Confining the equilibrium size of ¹Σg⁺ in two electrons on four charges 3/4 (line)

Two electrons move in the continuum around fixed point charges: X(1), X(2), X(3) and X(4) lie on a line in that order, with spacing R. In atomic units Ĥ = h₁ + h₂ + 1/r₁₂ + C/R, with h = −∇²/2 − (3/4)/r_X(1) − (3/4)/r_X(2) − (3/4)/r_X(3) − (3/4)/r_X(4). Here C/R is the centres' exact repulsion, so C is 3·(9/16)/1 + 2·(9/16)/2 + (9/16)/3 = 2.4375. The point group is D∞h, of whose rotations about the z axis only multiples of 45° are used to sort the states. E(R) is the lowest level in ¹Σg⁺ (totally symmetric). Where is its minimum, with the shape held fixed?

Bounds are rounded outwards (lower ones down, upper ones up), and each chord's constant term comes from its rounded slope. Gaps and percentages come from the printed numbers, and the gaps are rounded up.

At each size, h is replaced by certified lower bounds on its levels, and 1/r₁₂ by the smaller (Q r₁₂ Q)⁻¹ on a set Q of orbital pairs. That is Bazley's lower bound on E, and it also gives a ρ below the next level. A normalized ψ of K correlated Gaussians gives the upper bound λ, with residual r = (Ĥ − λ)ψ. For a shift c that makes Ĥ + c positive, (Ĥ − E)(Ĥ − ρ)/(Ĥ + c) ≥ 0. This weighted form of Temple's inequality puts E within the gap μ(ρ + c)/(ρ − λ) of λ, for a certified μ ≥ ⟨r|(Ĥ + c)⁻¹|r⟩, rounded up far enough to cover the rounding of λ. An uncertified scan with a small basis locates the well and guides the choice of sizes. At R = 1.81, where ρ = −0.431 and c = 2.364:

K | λ | weighted gap
8 | −0.8229 | 0.0154·1.933/0.3919 ≤ 0.0760
16 | −0.8283 | 0.00366·1.933/0.3973 ≤ 0.0179
32 | −0.82948 | 0.000701·1.933/0.39848 ≤ 0.00341
64 | −0.829721 | 7.39×10⁻⁵·1.933/0.398721 ≤ 0.000359
128 | −0.8297443 | 5.33×10⁻⁶·1.933/0.3987443 ≤ 0.0000259
256 | −0.82974607 | 6.15×10⁻⁷·1.933/0.39874607 ≤ 0.00000299

The well's lowest upper bound is U = −0.82974607, at R = 1.81. Other sizes, each with its own c, can do with fewer Gaussians where they lie well above that:

R | Bazley | ρ | K | λ | weighted gap | best lower bound L | seconds
0.5 | 0.4619 | 1.748 | 8 | 0.5061 | 0.0117·5.673/1.2419 ≤ 0.0535 | 0.4619 | 5.3
1.1 | −0.7379 | 0.049 | 16 | −0.7140 | 0.00271·3.134/0.7630 ≤ 0.0112 | −0.7252 | 5.3
1.57 | −0.8363 | −0.329 | 64 | −0.822541 | 6.14×10⁻⁵·2.379/0.493541 ≤ 0.000296 | −0.822837 | 9.0
1.74 | −0.8406 | −0.406 | 128 | −0.8292420 | 5.89×10⁻⁶·1.984/0.4232420 ≤ 0.0000277 | −0.8292697 | 17
1.789 | −0.8404 | −0.423 | 256 | −0.82970563 | 5.55×10⁻⁷·1.945/0.40670563 ≤ 0.00000266 | −0.82970829 | 62
1.802 | −0.8403 | −0.428 | 256 | −0.82974114 | 6.12×10⁻⁷·1.93/0.40174114 ≤ 0.00000295 | −0.82974409 | 65
1.81 | −0.8402 | −0.431 | 256 | −0.82974607 | 6.15×10⁻⁷·1.933/0.39874607 ≤ 0.00000299 | −0.82974906 | 68
1.817 | −0.8401 | −0.433 | 256 | −0.82974006 | 6.46×10⁻⁷·1.916/0.39674006 ≤ 0.00000312 | −0.82974318 | 54
1.833 | −0.8412 | −0.441 | 256 | −0.82969132 | 5.96×10⁻⁷·1.9/0.38869132 ≤ 0.00000292 | −0.82969424 | 64
1.89 | −0.8398 | −0.458 | 128 | −0.8291484 | 6.31×10⁻⁶·1.883/0.3711484 ≤ 0.0000321 | −0.8291805 | 17
2.1 | −0.8318 | −0.507 | 64 | −0.823318 | 8.16×10⁻⁵·1.763/0.316318 ≤ 0.000455 | −0.823773 | 9.5
2.9 | −0.7830 | −0.581 | 16 | −0.7776 | 0.00422·1.549/0.1966 ≤ 0.0333 | −0.7830 | 6.9
6 | −0.6478 | −0.599 | 8 | −0.6389 | 0.0129·1.585/0.0399 ≤ 0.5125 | −0.6478 | 5.6
13 | −0.5877 | −0.588 | 8 | −0.58671 | no bound | −0.5877 | 15
27 | −0.5744 | −0.575 | 8 | −0.57394 | no bound | −0.5744 | 12

Scaling lengths by R turns R²Ĥ into a kinetic energy plus R times a fixed potential, so R²E is concave and lies above its chords. Between sizes a and b, R²(E − U) is therefore at least its own chord less |U|(R − a)(b − R). Give each size with L > U the reach w = R√((L − U)/|U|), rounded down. By Cauchy–Schwarz, E stays above U between two sizes whose reaches add up to more than the step between them:

R | L − U | w | w + next w, against the step
0.5 | 1.29164607 | 0.623 | 1.013 > 0.6
1.1 | 0.10454607 | 0.39 | 0.533 > 0.47
1.57 | 0.00690907 | 0.143 | 0.1846 > 0.17
1.74 | 0.00047637 | 0.0416 | 0.0536 > 0.049
1.789 | 0.00003778 | 0.012 | 0.01478 > 0.013
1.802 | 0.00000198 | 0.00278 | —
1.81 | −0.00000299 | no reach | —
1.817 | 0.00000289 | 0.00339 | 0.01779 > 0.016
1.833 | 0.00005183 | 0.0144 | 0.0637 > 0.057
1.89 | 0.00056557 | 0.0493 | 0.2273 > 0.21
2.1 | 0.00597307 | 0.178 | 0.866 > 0.8
2.9 | 0.04674607 | 0.688 | 3.488 > 3.1
6 | 0.18194607 | 2.8 | 9.82 > 7
13 | 0.24204607 | 7.02 | 21.92 > 14
27 | 0.25534607 | 14.9 | —

For small R, uniting the centres and dropping the electrons' repulsion (1s², charge 3) gives E ≥ −9 + 2.4375/R, which is at least 3.18 up to R = 0.2. Its reach there is 0.439, and 1.062 > 0.3 joins it to R = 0.5. For large R, the lowest level of h is above −0.3509 at R = 27 and never falls on stretching (Lieb and Simon), so from there on E ≥ −0.7018 > U. Over all R, then, E is lowest between R = 1.802 and 1.817 (±0.41%). The chords there, rounded down to R²E ≥ 2.70997750 − 2.99907094R and 2.72383423 − 3.00672659R, keep E above −0.8297511 and −0.8297500, so that minimum is in [−0.8297511, −0.82974607]. The minimum is between 0.26724607 and 0.2672511 below separated centres with one 1s electron on a charge 3/4 and one 1s electron on another charge 3/4 (−9/32 − 9/32 = −0.5625), a depth known to ±0.00094%. Other ways of breaking up, or of changing shape, may lie lower. Bazley's bounds alone first exceed U at R = 1.1 and 2.9, going outwards.